A moment hierarchy for spins 1 on a trivalent cage of 6 quadrilaterals and 10 hexagons

All 28 sites have spin s = 1. H = Σ J Sᵢ·Sⱼ over 42 bonds:
J = 1 on the path 1–2–…–28, 1–4, 1–6, 2–13, 3–10, 5–8, 7–14, 9–16, 11–18, 12–27, 15–28, 17–22, 19–26, 20–25, 21–24, 23–28
It has 2.3×10¹³ states and 8 site symmetries. Enclose its ground-state energy E₀.

Bounds are rounded outwards (lower ones down, upper ones up). Gaps and percentages come from the printed bounds.

Luttinger–Tisza. The matrix J has det(x − J) = (x + 3)(x − 3)(x³ − 3x + 1)(x³ − 2x² − x + 1)(x³ − 4x² + 3x + 1)(x³ − 3x − 1)(x³ + 2x² − x − 1)(x³ + 4x² + 3x − 1)(x⁴ − x³ − 5x² + 4x + 3)(x⁴ + x³ − 5x² − 4x + 3). Its lowest eigenvalue is −3, so J + μ ⪰ 0 for μ = 3. Then H + ½Σ μSᵢ² is a sum of squares, and E₀ ≥ −½Σ μ s(s+1) = −½(28×3×2) ≥ −84.000. With s² instead, unentangled states have ⟨H⟩ ≥ −42.000.

Or split H into solvable pieces and their symmetry images, and add up the minima. S(A) sums the spins on the sites A:
  0.5 S₁·S(2,4,6) ≥ −0.5×1×(3 + 1) = −2 [8 images]
  0.5 S₂·S(1,3,13) ≥ −0.5×1×(3 + 1) = −2 [8 images]
  0.5 S₉·S(8,10,16) ≥ −0.5×1×(3 + 1) = −2 [8 images]
  0.5 S₁₁·S(10,12,18) ≥ −0.5×1×(3 + 1) = −2; likewise S₁₂·S(11,13,27), S₁₅·S(14,16,28) and S₁₆·S(9,15,17)
Pairs in several pieces get their full J: 2×0.5 = 1 on 1–2, 1–4, 1–6, 2–3, 2–13, 9–10, 9–16, 11–12 (and pairs equivalent by symmetry). So E₀ ≥ −8×2 − 8×2 − 8×2 − 4×2 = −56. Luttinger–Tisza's optimum would make 0.5 S₁·S(2,4,6) ≈ −3.0, below its minimum.

Singlets on 1–6, 2–13, 3–10, 4–5, 7–14, 8–9, 11–18, 12–27, 15–28, 16–17, 19–26, 20–25, 21–24, 22–23 give E₀ ≤ −14×2 = −28.

Matrix-product states of spin 0 keeping 10, 30, 100 and 300 multiplets (32 s) certify E₀ ≤ −51.733, −52.131, −52.158 and −52.158. From below, minimize ⟨H⟩ over moments that obey ⟨O†O⟩ ≥ 0 for O in a growing span of operators, and two commutator conditions that any ground state meets. Quadratics are Sᵢ·Sⱼ, Sᵢ×Sⱼ and the symmetric traceless tensors SᵢᵃSⱼᵇ (also with i = j). Gaps are relative to the best trial energy, −52.158:
  the identity and the 28 spins, which is Luttinger–Tisza with the best μ (60 moments, <0.1 s): E₀ ≥ −84.000, gap 61%
  + quadratics on the 42 bonds (631 moments, 0.7 s): E₀ ≥ −53.691, gap 2.9%
  + quadratics on 114 pairs within distance 2 (2634 moments, 11 s): E₀ ≥ −53.118, gap 1.8%
  + ⟨[H, Sᵢ·Sⱼ×Sₖ]⟩ = 0 on connected sites (2634 moments, 11 s): no gain at this precision
  + ⟨[O†, [H, O]]⟩ ≥ 0 on bonds (2634 moments, 16 s): no gain at this precision
So −1.8971 ≤ E₀/28 ≤ −1.8627. Entanglement gains at least −42 + 52.158 = 10.158, and the enclosure's width, 0.96, is 9.5% of that.

The quadratics gain 30.882 in reaching −53.118. That bound falls to −55.521 (8% of the gain lost) without Sᵢ·Sⱼ, falls to −66.703 (44% of the gain lost) without Sᵢ×Sⱼ and barely changes without the tensors.

Uncertified mean ⟨Sᵢ·Sⱼ⟩ in the last relaxation (trial state in brackets), for 64 of the 378 pairs:
  distance 1: −1.271 (−1.251) on 8 pairs like 1–2, −1.298 (−1.291) on 4 pairs like 1–4, −1.274 (−1.248) on 4 pairs like 1–6, −1.283 (−1.268) on 4 pairs like 2–3, −1.246 (−1.215) on 8 pairs like 2–13, −1.258 (−1.238) on 4 pairs like 9–10, −1.251 (−1.222) on 8 pairs like 9–16
  distance 2: 0.929 (0.925) on 8 pairs like 1–3
  distance 3: −0.874 (−0.837) on 8 pairs like 1–8
  distance 4: 0.833 (0.747) on 8 pairs like 1–9
The pieces' gap of 7.4% arises as the trial state's unrounded correlations give 0.5 S₁·S(2,4,6) ≈ −1.90 against −2, 0.5 S₂·S(1,3,13) ≈ −1.87 against −2, 0.5 S₉·S(8,10,16) ≈ −1.84 against −2 and 0.5 S₁₁·S(10,12,18) ≈ −1.84 against −2.

With ⟨H⟩ at most the trial energy, quadratics and commutators certify that in any ground state ⟨Sᵢ·Sⱼ⟩, averaged over the 8 pairs like 2–13, is in [−1.423, −0.938], out of [−2, 1]. Likewise S(S+1) ≤ 13.7, so the total spin is at most 3. As no loop is frustrated, Lieb–Mattis does better, and gives exactly 0.